Lowest level of an octomino with attractive, free and hard walls

A B C · ·
D E F G H

In the union of these 8 unit squares, a particle has the energy ∫|∇ψ|² + ∮αψ², so that ∂ψ/∂n + αψ = 0 on the boundary. Here α = ∞ (hard, ψ = 0) along the left of AD and the bottom of DEFGH; α = 0 (free, or Neumann) along the top of ABC and the top of GH; and α = −1 on every other wall. Bound the lowest eigenvalue λ, in the continuum, and decide its sign. Which shared edges matter most to the lower bound?

Bounds are rounded outwards (lower ones down, upper ones up). Gaps and losses come from the printed numbers.

Along a straight run of squares, the energy per unit probability is at least the lowest level of an interval with the same length and end coefficients.

direction | runs | length | α at the ends | level ≥
along x | ABC | 3 | −1, ∞ | −0.9899
along x | DEFGH | 5 | −1, ∞ | −0.9999
along y | AD, BE, CF | 2 | 0, ∞ | 0.6168
along y | G, H | 1 | 0, ∞ | 2.4674

No square's two runs are cheaper than D's, so slicing gives λ ≥ −0.3831.

From above, try a piecewise bilinear ψ with these corner values:

 0  3  7 18  ·  ·
 0  2  5  7  1  1
 0  0  0  0  0  0

Summed over A to H, ∫|∇ψ|² = (40 + 88 + 588 + 16 + 96 + 226 + 186 + 6)/6 = 623/3 and ∫ψ² = (76 + 694 + 3354 + 16 + 156 + 436 + 228 + 12)/36 = 1243/9. The integral of ψ² is 500/3 where α = −1. So λ ≤ 369/1243 ≤ 0.2969.

Hersch's method gives each shared edge its own number p, and adds p∫ψ² over that edge to the energy on one side and −p∫ψ² on the other, which changes nothing in total. Each square then separates into intervals with these Robin coefficients at their ends (α at walls), and λ is at least the lowest square's level. The table gives each interval's two coefficients and its ground state, with rounded constants and coordinates measured within the square, and adds up the exact levels, each rounded down.

square | x ends: ground state | y ends: ground state | level ≥
A | (∞, −1.2): sinh(0.790x) | (0.79, 0): cos(0.787(1−y)) | −0.6246 + 0.6196 = −0.0050
B | (1.2, −0.85): sinh(0.776x + 0.77) | (0.72, 0): cos(0.759(1−y)) | −0.6024 + 0.5761 = −0.0263
C | (0.85, −1): cosh(1.02x + 1.2) | (1.6, 0): cos(1.01(1−y)) | −1.0492 + 1.0169 = −0.0323
D | (∞, −1.2): sinh(0.790x) | (∞, −0.79): sin(0.777y) | −0.6246 + 0.6041 = −0.0205
E | (1.2, −0.95): sinh(0.908x + 0.99) | (∞, −0.72): sin(0.891y) | −0.8248 + 0.7944 = −0.0304
F | (0.95, 1.55): cos(1.42x − 0.59) | (∞, −1.6): sinh(1.43y) | 2.0143 − 2.0308 = −0.0165
G | (−1.55, 1.08): cosh(1.57(1−x) + 0.84) | (∞, 0): sin(πy/2) | −2.4806 + 2.4674 = −0.0132
H | (−1.08, −1): cosh(1.58(1−x) − 0.75) | (∞, 0): sin(πy/2) | −2.4990 + 2.4674 = −0.0316

Hence λ ≥ −0.0323, set by C. Subdividing tightens this. Each row below uses the optimal p on its grid for the lower bound, and Rayleigh–Ritz with piecewise biquadratic functions for the upper one. The best trial state's kinetic energy is 1.65. Graded parts grow as 1:3:5:… from both ends.

parts per side | numbers p | functions | lower | upper | gap/kinetic energy | time
1 | 9 | 32 | −0.0297 | 0.0854 | 7.0% | 9 ms
2 equal | 50 | 128 | 0.0098 | 0.0646 | 3.3% | 20 ms
4 graded | 228 | 512 | 0.0394 | 0.0545 | 0.92% | 30 ms
8 graded | 968 | 2048 | 0.0486 | 0.0526 | 0.24% | 0.1 s
16 graded | 3984 | 8192 | 0.0512 | 0.0523 | 0.067% | 0.4 s

The attraction is too weak to pull λ below zero, which row 2 above is the first to prove.

The undivided squares give −0.0297 with optimal p. Here one edge at a time is held at p = 0, a plain Neumann cut, and the others are re-optimized.

edge | size of its best p | λ ≥ | loss
C–F | 1.60 | −0.8820 | 0.8523
B–C | 0.85 | −0.3231 | 0.2934
F–G | 1.56 | −0.1478 | 0.1181
A–B | 1.21 | −0.1062 | 0.0765
E–F | 0.95 | −0.0868 | 0.0571
B–E | 0.72 | −0.0741 | 0.0444
D–E | 1.21 | −0.0411 | 0.0114
G–H | 1.08 | −0.0342 | 0.0045
A–D | 0.79 | −0.0338 | 0.0041